An entropy bound for a polygonal well

(a) A particle in the plane has H = −∇² + N² (ħ²/2m = 1), where N = max[−2y, 2x + y, 3y − x, 3y − 3x, −2x]. Enclose its lowest energy E₀.
(b) As in (a), with N = max[−2y, 4x + y, 3y − x, 3y − 3x, −2x].
(c) As in (a), with N = max[−2y, 6x + y, 3y − x, 3y − 3x, −2x].

Bounds are rounded outwards (lower ones down, upper ones up). Percentage gaps come from the rounded numbers as printed.

(a) Cut the polygon N ≤ 1 into triangles from the origin. The polygon's sides are
  −2y = 1 from (−1/2, −1/2) to (3/4, −1/2): area 5/16, |∇N|² = 4
  2x + y = 1 from (3/4, −1/2) to (2/7, 3/7): area 13/56, |∇N|² = 5
  3y − x = 1 from (2/7, 3/7) to (0, 1/3): area 1/21, |∇N|² = 10
  3y − 3x = 1 from (0, 1/3) to (−1/2, −1/6): area 1/12, |∇N|² = 18
  −2x = 1 from (−1/2, −1/6) to (−1/2, −1/2): area 1/12, |∇N|² = 4
So its area is A = 5/16 + 13/56 + 1/21 + 1/12 + 1/12 = 85/112, and |∇N|² has the mean μ = (5/4 + 65/56 + 10/21 + 3/2 + 1/3)/(85/112) = 1586/255.

The logarithmic Sobolev inequality and Gibbs's principle give βE₀ ≥ 2 + ln(πβ/Z) for every β > 0, where Z = ∫exp(−βN²) = A/β. The best β makes the right side 2. The logarithmic Sobolev bound is E₀ ≥ 2√(π/A) = 2√(112π/85) = 8√595·√π/85 > 4.06.

The state exp(−aN²/2) has the energy μa + 1/a. The best width of the trial state gives E₀ ≤ 2√μ = 2√(1586/255) = 2√404430/255 < 4.99.

So 4.06 ≤ E₀ ≤ 4.99, a gap of 19% of the upper bound. A grid gives about 4.29 (uncertified).

(b) The polygon's sides are
  −2y = 1 from (−1/2, −1/2) to (3/8, −1/2): area 7/32, |∇N|² = 4
  4x + y = 1 from (3/8, −1/2) to (2/13, 5/13): area 23/208, |∇N|² = 17
  3y − x = 1 from (2/13, 5/13) to (0, 1/3): area 1/39, |∇N|² = 10
  3y − 3x = 1 from (0, 1/3) to (−1/2, −1/6): area 1/12, |∇N|² = 18
  −2x = 1 from (−1/2, −1/6) to (−1/2, −1/2): area 1/12, |∇N|² = 4
So its area is A = 7/32 + 23/208 + 1/39 + 1/12 + 1/12 = 217/416, and |∇N|² has the mean μ = (7/8 + 391/208 + 10/39 + 3/2 + 1/3)/(217/416) = 6046/651.

The logarithmic Sobolev bound is E₀ ≥ 2√(π/A) = 2√(416π/217) = 8√5642·√π/217 > 4.90.

The best width of the trial state gives E₀ ≤ 2√μ = 2√(6046/651) = 2√3935946/651 < 6.10.

So 4.90 ≤ E₀ ≤ 6.10, a gap of 20% of the upper bound. A grid gives about 5.19 (uncertified).

(c) The polygon's sides are
  −2y = 1 from (−1/2, −1/2) to (1/4, −1/2): area 3/16, |∇N|² = 4
  6x + y = 1 from (1/4, −1/2) to (2/19, 7/19): area 11/152, |∇N|² = 37
  3y − x = 1 from (2/19, 7/19) to (0, 1/3): area 1/57, |∇N|² = 10
  3y − 3x = 1 from (0, 1/3) to (−1/2, −1/6): area 1/12, |∇N|² = 18
  −2x = 1 from (−1/2, −1/6) to (−1/2, −1/2): area 1/12, |∇N|² = 4
So its area is A = 3/16 + 11/152 + 1/57 + 1/12 + 1/12 = 135/304, and |∇N|² has the mean μ = (3/4 + 407/152 + 10/57 + 3/2 + 1/3)/(135/304) = 4958/405.

The logarithmic Sobolev bound is E₀ ≥ 2√(π/A) = 2√(304π/135) = 8√285·√π/45 > 5.31.

The best width of the trial state gives E₀ ≤ 2√μ = 2√(4958/405) = 2√24790/45 < 7.00.

So 5.31 ≤ E₀ ≤ 7.00, a gap of 24% of the upper bound. A grid gives about 5.71 (uncertified).